One electron on the bare nuclei of C₂H₄FP (SMILES F/C=C/P)

The 8 nuclei of C₂H₄FP are fixed by this idealized Z-matrix, in bohr and degrees:
F1
C2 F1 2.55
C3 C2 2.5 F1 121
P4 C3 3.5 C2 120 F1 180
H5 C2 2.05 F1 111 C3 180
H6 C3 2.05 C2 119 F1 0
H7 P4 2.7 C3 99 C2 155
H8 P4 2.7 C3 99 C2 55
One nonrelativistic electron in ℝ³ has H = −½Δ − Σ Zᵢ/rᵢ in atomic units. We enclose the deepest levels of this ion, C₂H₄FP³⁹⁺.

Bounds are rounded outwards (lower ones down, upper ones up). Percentages come from the printed numbers.

Near a nucleus Z, the other 7 attract by Φ + U₁ + U₂ + …, where the multipole Uₗ has the angular mean square (Mₗrˡ)²/(2l+1), so M₁ is the field. Its 1s level should be near e = −Z²/2 − Φ. Distances are shown rounded, but all sums use them unrounded.
F1: Φ = 6/2.55 + 6/4.40 + 15/7.63 + 1/3.80 + 1/4.82 + 1/9.07 + 1/8.05 ≈ 6.390, so e ≈ −46.890. The fields, 0.92 from C2, 0.31 from C3, 0.26 from P4, 0.069 from H5 and 3 more, combine to M₁ = 1.57; M₂ = 0.456 and M₃ = 0.153.
P4: Φ = 9/7.63 + 6/5.22 + 6/3.5 + 1/5.69 + 1/4.88 + 2×1/2.7 ≈ 5.165, so e ≈ −117.665. The fields, 0.49 from C3, 0.22 from C2, 0.15 from F1, 0.14 from H7 and 3 more, combine to M₁ = 0.878; M₂ = 0.159 and M₃ = 0.063.

Cutting space into disjoint balls and their exterior, with Neumann conditions, lowers every level. For a nucleus alone in a ball of radius d, the slopes of hydrogen's regular s and p solutions at Zd give floors, in units of Z²: P (d = 1) has its first two levels above −0.501×225 and −0.126×225; F (d = 1.2) has its first two levels above −0.501×81 and −0.136×81; C (d = 0.7) has no level under −0.522×36; H (d = 0.6) has no level under −2.557. In P4's ball the others attract by at most Σ Z/(distance − 1) ≈ 9/6.63 + 6/4.22 + 6/2.5 + 1/4.69 + 1/3.88 + 2×1/1.7, which rounds up to 6.9. The exterior's potential is harmonic, so it is lowest on some ball's surface. For each ball, here are that attraction, the floors under its first two levels, and the floor under the potential on its surface.
ball | others | first | second | surface
F1 | 9.6 | −50.2 | −20.7 | −17.1
C2 | 13.0 | −31.8 | – | −21.6
C3 | 12.7 | −31.5 | – | −21.3
P4 | 6.9 | −119.7 | −35.3 | −21.9
H5 (the worst H) | 12.2 | −14.8 | – | −13.9
So at most 2 levels lie under ρ = −35.3, set by P4's second level, and the ground energy is at least −119.7, against −800 for the united atom. The balls tried give no ρ a full hartree above the 1s levels of C, so those aren't enclosed.

With that count, Temple's lower bound lies about σ²/(−35.3 − e) under the energy of a trial function with variance σ². A plain 1s has σ² ≈ M₁²/Z² + 9M₂²/2Z⁴ + 45M₃²/Z⁶. The factor 1 + Σ Uₗ(1/(lZ²) + r/((l+1)Z)), over l ≤ L, cancels those multipoles and gains about 9M₁²/4Z⁴ + 15M₂²/2Z⁶ + 525M₃²/8Z⁸.
F1: σ² ≈ 1.57²/81 + 0.456²/1458 + 0.153²/11810 ≈ 0.031, and with every remainder bounded it is at most 0.031, costing 0.031/11.6 = 0.0027. Polarizing gains 0.00085 + 2.9×10⁻⁶ + 3.6×10⁻⁸, and leaves σ² ≤ 0.00019, 8.3×10⁻⁶, 5.6×10⁻⁶ for L = 1, 2, 3.
P4: σ² ≈ 0.878²/225 + 0.159²/11250 + 0.063²/253125 ≈ 0.0034, and with every remainder bounded it is at most 0.0035, costing 0.0035/82.4 = 4.2×10⁻⁵. Polarizing gains 3.4×10⁻⁵ + 1.7×10⁻⁸ + 1.0×10⁻¹⁰, and leaves σ² ≤ 2.5×10⁻⁶, 2.6×10⁻⁸, 8.6×10⁻⁹ for L = 1, 2, 3.

Lehmann's method treats the 2 functions together: if (H−λ)(H−ρ) is negative on the span of m of them, m levels lie between λ and ρ. Terms between sites are bounded by Cauchy–Schwarz. This and Ritz's upper bounds take 0.2 s of interval arithmetic. The table has each level's enclosure without polarization, its widths before rounding as L grows, and the best enclosure.
level | near | L=0 | widths at L=1, 2, 3 | best | width/Φ
1 | P4 | [−117.665035, −117.664993] | 3×10⁻⁸, 3×10⁻¹⁰, 1×10⁻¹⁰ | [−117.665027426, −117.665027425] | 2×10⁻⁸%
2 | F1 | [−46.8923, −46.8895] | 2×10⁻⁵, 6×10⁻⁷, 4×10⁻⁷ | [−46.8904137, −46.8904132] | 8×10⁻⁶%

To more digits F1's e is in [−46.8895648, −46.8895647], so level 2 lies between 0.000848 and 0.000849 below it. The balls' −119.7 was 1.7% too low.